A rotating quantum dot: 4 spin-polarized electrons with angular momentum 13 at coupling 4

In the 2D continuum and in oscillator units, 4 spin-polarized electrons have H = Σ (pᵢ² + rᵢ²)/2 + Σ 4/rᵢⱼ, with six pairs. Bound the lowest energy E with total angular momentum 13.

Final and intermediate bounds are rounded outwards (lower ones down, upper ones up), with their coefficients rounded in the safe direction. Gaps come from the printed bounds.

1. No repulsion. Angular momentum 13 takes at least 13 quanta, so E ≥ 13 + 4 = 17.

2. A tangent. 1/r is convex in r², so 1/r ≥ 3/(2d) − r²/(2d³) for any d > 0, which leaves a solvable oscillator. The sum of rᵢⱼ² is the particle number times the sum of squared distances from the centre of mass, so only the relative modes soften, to a frequency Ω. Here Ω² = 1 − 16/d³ and the constant is 36/d. The 13 quanta cost 1 each in the centre of mass and Ω < 1 otherwise, so with zero-point motion the oscillators give at least 1 + 16Ω. At and near the optimized d:
d = 3.3: Ω = √(1 − 16/3.3³) ≥ 0.7448 and E ≥ 1 + 16·0.7448 + 36/3.3 ≥ 23.825
d = 3.6: Ω = √(1 − 16/3.6³) ≥ 0.8105 and E ≥ 1 + 16·0.8105 + 36/3.6 = 23.968
d = 4.5: Ω = √(1 − 16/4.5³) ≥ 0.9079 and E ≥ 1 + 16·0.9079 + 36/4.5 ≥ 23.526

3. A determinant. Fill the unit oscillator's orbitals, labelled by right and left circular quanta: (1,0) (3,0) (4,0) (5,0) for all spins parallel. The pair distribution follows from the form factors ⟨a|e^(ik·r)|b⟩, quoted without e^(−x/2), where x = k²/2. Each mode contributes the Laguerre polynomial Lₙ(y) on the diagonal, and the squared modulus (m!/n!)y^(n−m)[Lₘ^(n−m)(y)]² between m < n quanta, with y = x/2. The squared form factors between different orbitals are 3x²/8 − x³/8 + x⁴/96 for (1,0)(3,0); x³/12 − x⁴/48 + x⁵/768 for (1,0)(4,0); 5x⁴/384 − x⁵/384 + x⁶/7680 for (1,0)(5,0); 2x − 3x² + 13x³/8 − 19x⁴/48 + 3x⁵/64 − x⁶/384 + x⁷/18432 for (3,0)(4,0); 5x²/4 − 5x³/4 + 15x⁴/32 − x⁵/12 + 23x⁶/3072 − x⁷/3072 + x⁸/184320 for (3,0)(5,0); 5x/2 − 5x² + 15x³/4 − 65x⁴/48 + 101x⁵/384 − 11x⁶/384 + x⁷/576 − x⁸/18432 + x⁹/1474560 for (4,0)(5,0).
The diagonal form factors sum to 4 − 13x/2 + 19x²/8 − 5x³/16 + x⁴/64 − x⁵/3840, whose square is 16 − 52x + 245x²/4 − 267x³/8 + 629x⁴/64 − 811x⁵/480 + 673x⁶/3840 − 169x⁷/15360 + 5x⁸/12288 − x⁹/122880 + x¹⁰/14745600.
Exchange removes the sum of all squared moduli, 4 − 4x + 19x²/4 − 17x³/6 + 113x⁴/96 − 551x⁵/1920 + 317x⁶/7680 − 11x⁷/3072 + 23x⁸/122880 − x⁹/184320 + x¹⁰/14745600.
Halving the rest, Σ⟨e^(ik·rᵢⱼ)⟩ = (6 − 24x + 113x²/4 − 733x³/48 + 1661x⁴/384 − 2693x⁵/3840 + 343x⁶/5120 − 19x⁷/5120 + 9x⁸/81920 − x⁹/737280)e^(−x). By Fourier transformation, xʲe^(−x) adds to ⟨rˢ⟩ the Gaussian's value times (−s/2)(1 − s/2)…(j − 1 − s/2).
In Σ⟨1/rᵢⱼ⟩ the powers of x count as 1, 1/2, 3/4, 15/8, … times √(π/2), which gives (6 − 12 + 339/16 − 3665/128 + 58135/2048 − 169659/8192 + 713097/65536 − 513513/131072 + 3648645/4194304 − 765765/8388608)·√(π/2) ≤ 2.4721.
Its centre of mass isn't in the ground state, so the determinant is kept whole, with the oscillator energy 17, half of it kinetic.

4. The upper bound. Stretching that state by t gives ⟨H⟩ ≤ 17/(2t²) + 17t²/2 + 9.8884/t. At t = 1.14, E ≤ 26.262.

Result: 23.968 ≤ E ≤ 26.262. The gap is 24.8% of the trial energy's rise above step 1, 9.262.

The single tangent and the same determinant at other couplings, with gaps relative to the upper bound's rise above 17:
Coupling 0.8: 18.4528 ≤ 1 + 16·√(1 − 3.2/3.3³) + 7.2/3.3 ≤ E ≤ (17/2)(1.03² + 1/1.03²) + 1.97768/1.03 ≤ 18.9498, a gap of 25.5%
Coupling 2.4: 21.266 ≤ 1 + 16·√(1 − 9.6/3.5³) + 21.6/3.5 ≤ E ≤ (17/2)(1.08² + 1/1.08²) + 5.93304/1.08 ≤ 22.696, a gap of 25.1%
Coupling 6: 27.211 ≤ 1 + 16·√(1 − 24/3.8³) + 54/3.8 ≤ E ≤ (17/2)(1.2² + 1/1.2²) + 14.8326/1.2 ≤ 30.504, a gap of 24.4%
Coupling 10: 33.315 ≤ 1 + 16·√(1 − 40/4.1³) + 90/4.1 ≤ E ≤ (17/2)(1.3² + 1/1.3²) + 24.721/1.3 ≤ 38.411, a gap of 23.8%
Coupling 20: 46.962 ≤ 1 + 16·√(1 − 80/4.7³) + 180/4.7 ≤ E ≤ (17/2)(1.53² + 1/1.53²) + 49.442/1.53 ≤ 55.844, a gap of 22.9%